Contact wells on a line

(a) A particle on the line has H = −d²/dx² − Σgᵢδ(x − xᵢ) (ħ²/2m = 1), with g = (1, 1, 3/2, 2) at the points 0, 1, 2, 3. Enclose the lowest energy E₀.
(b) As in (a), with g = (1, 2, 3/2, 2).
(c) As in (a), with g = (1, 3, 3/2, 2).

Bounds are rounded outwards (lower ones down, upper ones up). Gaps and percentages come from the rounded numbers as printed.

(a) At fixed values v on the wells, the least ∫(ψ′² + κ²ψ²) is κv·Mv. A stretch of length L adds coth κL to M's diagonal at both ends and −1/sinh κL between them, and a half-line adds 1. So E₀ ≥ −κ² exactly when κM − diag g ≥ 0, and as no off-diagonal entry is positive it is enough that κ(Mv)ᵢ ≥ gᵢvᵢ for one positive v. Rational e^κ makes M rational.

κ = ln(7/2) gives (coth, 1/sinh) = (53/45, 28/45) for L = 1. With v = (1, 2, 4, 5),
  (14/15) ln(7/2) ≥ 1, as (Mv)₁ = 98/45 − 56/45 = 14/15
  (8/5) ln(7/2) ≥ 2, as (Mv)₂ = −28/45 + 212/45 − 112/45 = 8/5
  (76/15) ln(7/2) ≥ 6, as (Mv)₃ = −56/45 + 424/45 − 28/9 = 76/15
  (42/5) ln(7/2) ≥ 10, as (Mv)₄ = −112/45 + 98/9 = 42/5
so E₀ ≥ −ln²(7/2) > −1.5695.

κ = ln(10/3) gives (coth, 1/sinh) = (109/91, 60/91) for L = 1. Then v = (1, 2, 4, 5) has Mv = (80/91, 136/91, 452/91, 760/91), and κv·Mv = (80/91 + 272/91 + 1808/91 + 3800/91) ln(10/3) < 1 + 4 + 24 + 50 = Σgv². So E₀ ≤ −ln²(10/3) < −1.4495.

So −1.5695 ≤ E₀ ≤ −1.4495, a gap of 8.3% of |E₀|. Numerically (uncertified) E₀ ≈ −1.45433. On the same scale the lower bound misses it by 7.9%, and the upper by 0.33%.

(b) κ = ln 5 gives (coth, 1/sinh) = (13/12, 5/12) for L = 1. With v = (1, 1, 1, 1),
  (5/3) ln 5 ≥ 1, as (Mv)₁ = 25/12 − 5/12 = 5/3
  (4/3) ln 5 ≥ 2, as (Mv)₂ = −5/12 + 13/6 − 5/12 = 4/3
  (4/3) ln 5 ≥ 3/2, as (Mv)₃ = −5/12 + 13/6 − 5/12 = 4/3
  (5/3) ln 5 ≥ 2, as (Mv)₄ = −5/12 + 25/12 = 5/3
so E₀ ≥ −ln²5 > −2.591.

κ = ln 4 gives (coth, 1/sinh) = (17/15, 8/15) for L = 1. With v = (1, 2, 2, 2),
  (16/15) ln 4 ≥ 1, as (Mv)₁ = 32/15 − 16/15 = 16/15
  (44/15) ln 4 ≥ 4, as (Mv)₂ = −8/15 + 68/15 − 16/15 = 44/15
  (12/5) ln 4 ≥ 3, as (Mv)₃ = −16/15 + 68/15 − 16/15 = 12/5
  (16/5) ln 4 ≥ 4, as (Mv)₄ = −16/15 + 64/15 = 16/5
so E₀ ≥ −ln²4 > −1.922.

κ = ln(11/3) gives (coth, 1/sinh) = (65/56, 33/56) for L = 1. Then v = (1, 2, 2, 2) has Mv = (55/56, 23/8, 16/7, 22/7), and κv·Mv = (55/56 + 23/4 + 32/7 + 44/7) ln(11/3) < 1 + 8 + 6 + 8 = Σgv². So E₀ ≤ −ln²(11/3) < −1.688.

So −1.922 ≤ E₀ ≤ −1.688, a gap of 14% of |E₀|. Numerically (uncertified) E₀ ≈ −1.7111. On the same scale the lower bounds −2.591 and −1.922 miss it by 51% and 12%, and the upper by 1.4%.

(c) κ = ln 8 gives (coth, 1/sinh) = (65/63, 16/63) for L = 1. With v = (1, 1, 1, 1),
  (16/9) ln 8 ≥ 1, as (Mv)₁ = 128/63 − 16/63 = 16/9
  (14/9) ln 8 ≥ 3, as (Mv)₂ = −16/63 + 130/63 − 16/63 = 14/9
  (14/9) ln 8 ≥ 3/2, as (Mv)₃ = −16/63 + 130/63 − 16/63 = 14/9
  (16/9) ln 8 ≥ 2, as (Mv)₄ = −16/63 + 128/63 = 16/9
so E₀ ≥ −ln²8 > −4.325.

κ = ln 5 gives (coth, 1/sinh) = (13/12, 5/12) for L = 1. With v = (4, 14, 6, 3),
  (5/2) ln 5 ≥ 4, as (Mv)₁ = 25/3 − 35/6 = 5/2
  (157/6) ln 5 ≥ 42, as (Mv)₂ = −5/3 + 91/3 − 5/2 = 157/6
  (71/12) ln 5 ≥ 9, as (Mv)₃ = −35/6 + 13 − 5/4 = 71/12
  (15/4) ln 5 ≥ 6, as (Mv)₄ = −5/2 + 25/4 = 15/4
so E₀ ≥ −ln²5 > −2.591.

κ = ln(9/2) gives (coth, 1/sinh) = (85/77, 36/77) for L = 1. Then v = (1, 2, 1, 0) has Mv = (90/77, 268/77, 14/11, −36/77), and κv·Mv = (90/77 + 536/77 + 14/11) ln(9/2) < 1 + 12 + 3/2 = Σgv². So E₀ ≤ −ln²(9/2) < −2.262.

So −2.591 ≤ E₀ ≤ −2.262, a gap of 13% of |E₀|. Numerically (uncertified) E₀ ≈ −2.5601. On the same scale the lower bounds −4.325 and −2.591 miss it by 69% and 1.2%, and the upper by 12%.